Grand potential of free fermions on the medial bow-tie lattice with two types of bond at T = 1

The infinite medial bow-tie lattice has sites A to E in each cell (r₁,r₂). With a bare letter meaning cell 0, the bonds of type 1 are the translates of A–B, A–C, A–D(0,−1), A–E(0,−1), B–C(−1,0), B–D, C–E and D–E(−1,0); those of type 2 are the translates of B–C and D–E. Spinless fermions hop with the one-particle matrix h, whose elements are −3 on type 1 and −1 on type 2, with site energies 1 on A and −1 on B, C, D, E measured from the chemical potential. With Boltzmann's constant 1, bound W = −3/10 − T ln 2 − Ω, where Ω is the grand potential per site.

Bounds are rounded outwards (lower ones down, upper ones up), and the gaps between them come from the printed numbers.

Over h's eigenvalues ε, Ω = ⟨ε⟩/2 − T⟨ln 2cosh(ε/2T)⟩. So W is the mean of g(x) = ln cosh((1/2)√x) over the spectrum of x = h². As a sum of T ln(1 + x/ν²) over Matsubara frequencies ν, g has derivatives of alternating sign. The absolute entries of h map the site weights (7, 6, 6, 6, 6) to (79, 69, 69, 69, 69), at most 23/2 times as much, so x ≤ 529/4.

Summing the squares in a row of hᵏ gives the diagonal of h²ᵏ.
At A, h²: 4×3² + 1² = 37; h⁴: 37² + 8×9² + 4×3² = 2053; h⁶: 4×171² + 8×54² + 4×27² + 4×18² + 4×9² + 1² = 144829.
At B, C, D and E, h²: 3×3² + 2×1² = 29; h⁴: 29² + 18² + 11² + 4×9² + 3×6² + 3×3² = 1745.

For k = 0, 1, …, the moments mₖ = ⟨xᵏ⟩ begin 1, 153/5, 9033/5, 133773, 11320389, 5218756593/5, 509675469681/5. The means of (529/4 − x)xᵏ begin 2033/20, 8961/4, 2102997/20, 25484361/4, 9067402533/20.

A Gauss, Radau or Lobatto rule replaces the spectrum by a few weighted nodes with the same moments up to order K, fixing none, one or both ends of x's range as nodes. The others are the roots of a polynomial that is orthogonal under the weight which vanishes at those ends. The rule integrates a Hermite interpolant of g, whose remainder has one sign, so rules with a node at 0 give lower bounds and the others upper bounds.
K = 1: Lobatto gives 0.7686 g(0) + (612/2645) g(529/4), so W ≥ 1.170.
   Gauss gives g(153/5), so W ≤ 2.077.
K = 2: Radau gives 0.4817 g(0) + 0.5183 g(3011/51), so W ≥ 1.632.
   Radau gives 0.9223 g(22.04) + 0.07768 g(529/4) ≈ 1.534 + 0.393, so W ≤ 1.927.
K = 3: Lobatto gives 0.4077 g(0) + 0.5595 g(46.94) + 0.03282 g(529/4) ≈ 0 + 1.529 + 0.166, so W ≥ 1.695.
   Gauss, from the roots of 1813x² − 163523x + 1728438, gives 0.720528 g(12.2277) + 0.279472 g(77.9670) ≈ 0.78185 + 1.04018, so W ≤ 1.823.
K = 4: Radau, from the roots of 288073x² − 36364445x + 887569180, gives 0.3326 g(0) + 0.52541 g(33.072) + 0.14194 g(93.161) ≈ 0 + 1.1483 + 0.5866, so W ≥ 1.734.
   Radau, from the roots of x² − 72.67666x + 567.2802, gives 0.6267 g(8.894) + 0.355548 g(63.7827) + 0.01776 g(529/4) ≈ 0.5311 + 1.1734 + 0.0898, so W ≤ 1.795.

Gaps are relative to the last row's midpoint, W ≈ 1.76, and some odd K are skipped.
K | W ≥ | W ≤ | gap/W
5 | 1.745 | 1.774 | 1.6%
6 | 1.752 | 1.768 | 0.91%
7 | 1.7548 | 1.7616 | 0.39%
8 | 1.7566 | 1.7602 | 0.20%
10 | 1.75760 | 1.75853 | 0.053%
12 | 1.75790 | 1.75816 | 0.015%
14 | 1.757991 | 1.758063 | 0.0041%
16 | 1.758013 | 1.758034 | 0.0012%
18 | 1.7580200 | 1.7580259 | 0.00034%
20 | 1.7580220 | 1.7580238 | 0.00010%
These rules and 20 exact moments took 0.3 s. The high-temperature series begins 153/40 − 3011/320 + 44591/960 − 21382957/71680 ≈ −257.4, with growing terms. At K = 8, knowing only x ≤ 529/2 gives W ≤ 1.7610, and having no ceiling W ≤ 1.7616, which multiply the gap by 1.2 and 1.4.

The derivatives of ½√x tanh(√x/2T) and of √x alternate too. At K = 20, the first gives the energy −2.556947 ≤ ⟨H − μN⟩ ≤ −2.556926 per site, hence for the entropy s = (⟨H − μN⟩ − Ω)/T, 0.194222 ≤ s ≤ 0.194245. The second gives −2.645 ≤ Ω ≤ −2.620 at T = 0.